Building the Kantorovich potential of three electrons on 10 sites of a kagome lattice

A finite lattice model has three electrons, at most one per site. Along two unit vectors at 60°, the sites are A (3,0), B (0,1), C (1,1), D (2,1), E (4,1), F (1,2), G (3,2), H (1,3), J (3,3), K (1,4):

       A
  B C D   E
     F   G
      H   J
       K

The Coulomb pair energy 120/r is rounded to w = 120, 69, 60, 45, 40, 35, 33, 30, 28 at squared distances r² = 1, 3, 4, 7, 9, 12, 13, 16, 19. The mean occupations are ρ = A 0.35, B 0.1, C 0.25, D 0.6, E 0.55, F 0.3, G 0.35, H 0.2, J 0.2, K 0.1. A plan is a mixture of configurations (lists of occupied sites) with these means, and V is the least mean repulsion of any plan. No quantum state with these occupations has less.

The pair energies are
   B   C   D  E   F   G   H   J   K
A 45  69 120 69  60  60  45  40  35
B    120  60 30  69  33  45  28  33
C        120 40 120  45  60  35  40
D            60 120  69  69  45  45
E                45 120  45  69  40
F                    60 120  45  60
G                        69 120  60
H                            60 120
J                                69

Given any potential u on the sites, call a configuration's repulsion minus its sum of u its net energy. If c is the lowest of the 120 net energies, averaging gives V ≥ c + Σ u_i ρ_i. Start from the Hartree potential Σ_{j≠i} w_ij ρ_j, rounded: u = A 191, B 148, C 205, D 198, E 155, F 215, G 205, H 186, J 165, K 151. The lowest is AFG, with c = 180 − 191 − 215 − 205 = −431, so V ≥ −431 + 558.5 = 127.5.

If every lowest configuration has at most k electrons in a set S, but ρ(S) > k, raising u on S by δ gains δ(ρ(S) − k), until a fuller configuration ties. Each step scans many sets for an S with a large gain. It lists the configurations that are lowest, then one that ties with them soonest and its present net energy.
1. S = DE has ρ = 1.15 but gets none from AFG. CEH has 1 there, at 145 − 205 − 155 − 186 = −401, so δ = 30. Now u = (191, 148, 205, 228, 185, 215, 205, 186, 165, 151), c = −431, V ≥ 162.
2. S = BDEGJK has ρ = 1.9 but gets 1 from AFG, CEH. BDG has 3 there, at 162 − 148 − 228 − 205 = −419, so δ = 12/2 = 6. Now u = (191, 154, 205, 234, 191, 215, 211, 186, 171, 157), c = −437, V ≥ 167.4.
3. S = CDEFGJ has ρ = 2.25 but gets 2 from AFG, BDG, CEH, DEH, DEK. CEJ has 3 there, at 144 − 205 − 191 − 171 = −423, so δ = 14. Now u = (191, 154, 219, 248, 205, 229, 225, 186, 185, 157), c = −465, V ≥ 170.9.
4. S = ABCDEF has ρ = 2.15 but gets 2 from AFG, BDG, CEH, CEJ, DEH, DEK. BDE has 3 there, at 150 − 154 − 248 − 205 = −457, so δ = 8. Now u = (199, 162, 227, 256, 213, 237, 225, 186, 185, 157), c = −481, V ≥ 172.1.
5. S = ACD has ρ = 1.2 but gets 1 from AFG, BDE, BDG, CEH, CEJ, DEF, DEH, DEK. ACG has 2 there, at 174 − 199 − 227 − 225 = −477, so δ = 4. Now u = (203, 162, 231, 260, 213, 237, 225, 186, 185, 157), c = −485, V ≥ 172.9.
6. S = ABCDFHJK has ρ = 2.1 but gets 2 from ACG, AFG, BDE, BDG, CEH, CEJ, DEF, DEH, DEK. AFJ has 3 there, at 145 − 203 − 237 − 185 = −480, so δ = 5. Now u = (208, 167, 236, 265, 213, 242, 225, 191, 190, 162), c = −495, V ≥ 173.4.
7. S = ADEGJ has ρ = 2.05 but gets at most 2 from ACG, AFG, AFJ, BDE, BDG, CEH, CEJ, DEF, DEH, DEK. DEJ has 3 there, at 174 − 265 − 213 − 190 = −494, so δ = 1. Now u = (209, 167, 236, 266, 214, 242, 226, 191, 191, 162), c = −497, V ≥ 173.45.

The lowest configurations can now be mixed into ρ, and such a plan attains the bound:
probability | configuration | repulsion | sum of u
0.2 | ACG | 69 + 60 + 45 = 174 | 671
0.2 | DEH | 60 + 69 + 45 = 174 | 671
0.15 | DEF | 60 + 120 + 45 = 225 | 722
0.1 | AFJ | 60 + 40 + 45 = 145 | 642
0.1 | BDG | 60 + 33 + 69 = 162 | 659
0.1 | DEK | 60 + 45 + 40 = 145 | 642
0.05 | AFG | 60 + 60 + 60 = 180 | 677
0.05 | CEJ | 40 + 35 + 69 = 144 | 641
0.05 | DEJ | 60 + 45 + 69 = 174 | 671
Hence V = 0.2·174 + 0.2·174 + 0.15·225 + 0.1·145 + 0.1·162 + 0.1·145 + 0.05·180 + 0.05·144 + 0.05·174 = 173.45, which is 105.97 below the mean field, Σ_{i<j} w_ij ρ_i ρ_j ≈ 279.42. Relative to that 105.97, the gap was 43% initially, 5.7% after step 2, 1.3% after step 4 and 0.047% after step 6.